29 free fermions in a polyomino of 16 squares

· · · · · A ·
· · · B C D E
· · F G H I ·
· J K L M · ·
N O P · · · ·

A to P are unit squares. Spinless fermions fill the lowest 29 levels λₙ of the continuum −∇² in their union, which has hard walls. Bound each level and the total energy. Which level is sin πx sin πy?

Bounds are rounded outwards (lower ones down, upper ones up). Gaps and percentages come from the printed bounds.

With area 16, the Li–Yau bound on the sum is 2π×29²/16 ≥ 330.2. Cutting the region into rectangles, and freeing each side that isn't entirely wall, lowers every level. A rectangle's levels are π² times the sum of (half-waves/length)² along x and y:

piece | size | hard on | levels/π²
A | 1×1 | left, right, top | 1 + (1/2)² = 5/4; too high: 1 + (3/2)² = 13/4
BCGHLM | 2×3 | bottom, top | 0 + (1/3)² = 1/9; (1/2)² + (1/3)² = 13/36; 0 + (2/3)² = 4/9; (1/2)² + (2/3)² = 25/36; 0 + 1 = 1; 1 + (1/3)² = 10/9; (1/2)² + 1 = 5/4; 1 + (2/3)² = 13/9; 0 + (4/3)² = 16/9; 1 + 1 = 2; (1/2)² + (4/3)² = 73/36; (3/2)² + (1/3)² = 85/36; too high: (3/2)² + (2/3)² = 97/36
DI | 1×2 | bottom | 0 + (1/4)² = 1/16; 0 + (3/4)² = 9/16; 1 + (1/4)² = 17/16; 0 + (5/4)² = 25/16; 1 + (3/4)² = 25/16; too high: 1 + (5/4)² = 41/16
E | 1×1 | right, bottom, top | (1/2)² + 1 = 5/4; too high: (3/2)² + 1 = 13/4
FK | 1×2 | top | 0 + (1/4)² = 1/16; 0 + (3/4)² = 9/16; 1 + (1/4)² = 17/16; 0 + (5/4)² = 25/16; 1 + (3/4)² = 25/16; too high: 1 + (5/4)² = 41/16
J | 1×1 | left, top | (1/2)² + (1/2)² = 1/2; too high: (1/2)² + (3/2)² = 5/2
NOP | 3×1 | left, right, bottom | (1/3)² + (1/2)² = 13/36; (2/3)² + (1/2)² = 25/36; 1 + (1/2)² = 5/4; (4/3)² + (1/2)² = 73/36; (1/3)² + (3/2)² = 85/36; too high: (2/3)² + (3/2)² = 97/36

Hard partitions raise every level:

piece | size | levels/π²
ADI | 1×3 | 1 + (1/3)² = 10/9; 1 + (2/3)² = 13/9; 1 + 1 = 2; 1 + (4/3)² = 25/9; 1 + (5/3)² = 34/9; too high: 2² + (1/3)² = 37/9
BCGHLM | 2×3 | (1/2)² + (1/3)² = 13/36; (1/2)² + (2/3)² = 25/36; 1 + (1/3)² = 10/9; (1/2)² + 1 = 5/4; 1 + (2/3)² = 13/9; 1 + 1 = 2; (1/2)² + (4/3)² = 73/36; (3/2)² + (1/3)² = 85/36; (3/2)² + (2/3)² = 97/36; 1 + (4/3)² = 25/9; (1/2)² + (5/3)² = 109/36; (3/2)² + 1 = 13/4; 1 + (5/3)² = 34/9; too high: (3/2)² + (4/3)² = 145/36
E, F, N | 1×1 | 1 + 1 = 2; too high: 1 + 2² = 5
JKOP | 2×2 | (1/2)² + (1/2)² = 1/2; (1/2)² + 1 = 5/4; 1 + (1/2)² = 5/4; 1 + 1 = 2; (1/2)² + (3/2)² = 5/2; (3/2)² + (1/2)² = 5/2; 1 + (3/2)² = 13/4; (3/2)² + 1 = 13/4; too high: (1/2)² + 2² = 17/4

Crouzeix–Raviart levels μₙ on triangles of diameter at most h give 1/λₙ ≤ 1/μₙ + (0.1893h)² (Liu). This proves λ₃₂ ≥ 33.3, which lets the Lehmann–Goerisch method turn 31 piecewise polynomial Ritz functions into lower bounds. Level by level, there are four lower bounds and two upper ones:

n | ≥ cut | ≥ enclosing 7×5 box | ≥ Liu | ≥ Lehmann | ≤ Ritz | ≤ partitioned
1 | 0.61 | 0.59 | 2.22 | 2.23478 | 2.23479 | 3.57
2 | 0.61 | 1.20 | 3.61 | 3.64007 | 3.64009 | 4.94
3 | 1.09 | 1.78 | 4.64 | 4.67690 | 4.67692 | 6.86
4 | 3.56 | 2.20 | 6.32 | 6.36938 | 6.36940 | 10.97
5 | 3.56 | 2.38 | 6.87 | 6.91609 | 6.91611 | 10.97
6 | 4.38 | 3.39 | 8.70 | 8.78804 | 8.78808 | 12.34
7 | 4.93 | 3.61 | 9.94 | 10.01956 | 10.01959 | 12.34
8 | 5.55 | 3.75 | 10.92 | 10.99979 | 10.99982 | 12.34
9 | 5.55 | 4.35 | 11.60 | 11.69051 | 11.69054 | 14.26
10 | 6.85 | 4.80 | 12.58 | 12.66159 | 12.66162 | 14.26
11 | 6.85 | 5.36 | 13.03 | 13.12558 | 13.12560 | 19.74
12 | 9.86 | 5.43 | 13.28 | 13.38209 | 13.38212 | 19.74
13 | 10.48 | 6.51 | 14.70 | 14.82759 | 14.82763 | 19.74
14 | 10.48 | 6.61 | 15.44 | 15.55153 | 15.55156 | 19.74
15 | 10.96 | 6.77 | 17.64 | 17.77583 | 17.77586 | 19.74
16 | 12.33 | 7.12 | 18.13 | 18.32787 | 18.32794 | 19.74
17 | 12.33 | 7.64 | 19.04 | 19.22635 | 19.22639 | 20.02
18 | 12.33 | 8.12 | 19.60 | 19.73920 | 19.73921 | 23.31
19 | 12.33 | 8.58 | 20.36 | 20.57200 | 20.57206 | 24.68
20 | 14.25 | 8.83 | 21.81 | 22.06832 | 22.06842 | 24.68
21 | 15.42 | 9.53 | 22.23 | 22.45306 | 22.45315 | 26.60
22 | 15.42 | 10.07 | 22.88 | 23.16181 | 23.16194 | 27.42
23 | 15.42 | 10.26 | 23.85 | 24.10494 | 24.10510 | 27.42
24 | 15.42 | 10.67 | 25.00 | 25.34060 | 25.34083 | 29.89
25 | 17.54 | 10.80 | 26.89 | 27.21603 | 27.21645 | 32.08
26 | 19.73 | 11.35 | 27.47 | 27.83555 | 27.83601 | 32.08
27 | 20.01 | 11.44 | 27.71 | 28.07683 | 28.07742 | 32.08
28 | 20.01 | 11.68 | 28.65 | 29.00304 | 29.00388 | 37.29
29 | 23.30 | 13.09 | 29.21 | 29.61204 | 29.61271 | 37.29

Below, bracketing sums the cut and partitioned columns, and the finer Liu row and the last row sum theirs. The other rows are separate runs. Rows with a polynomial degree use Lehmann–Goerisch and Ritz, on meshes that are plain or graded towards the re-entrant corners. Liu's totals are compared with the last upper bound.

method | size | total ≥ | total ≤ | gap/upper | time
bracketing | 7 and 6 pieces | 311 | 597 | 48% | –
Liu, h = 0.35 | 720 edges | 427.1 | – | 13% | 90 ms
Liu, h = 0.088 | 12096 edges | 484.3 | – | 1.0% | 2.3 s
degree 2 | 209 functions | no bound, as Ritz value 31 is 34.78 | 512.8 | – | 20 ms
degree 3 | 505 functions | 480 | 492 | 2.4% | 60 ms
degree 3, graded | 1321 functions | 486.8 | 490.1 | 0.67% | 0.2 s
degree 5, graded | 6121 functions | 489.3969 | 489.4013 | 0.00090% | 0.6 s

The function sin πx sin πy vanishes on every grid line, so 2π² = 19.739… is an exact level. Only the enclosure of λ₁₈ contains it, so it is that level, and simple. It has 16 nodal domains, where Courant's theorem allows 18.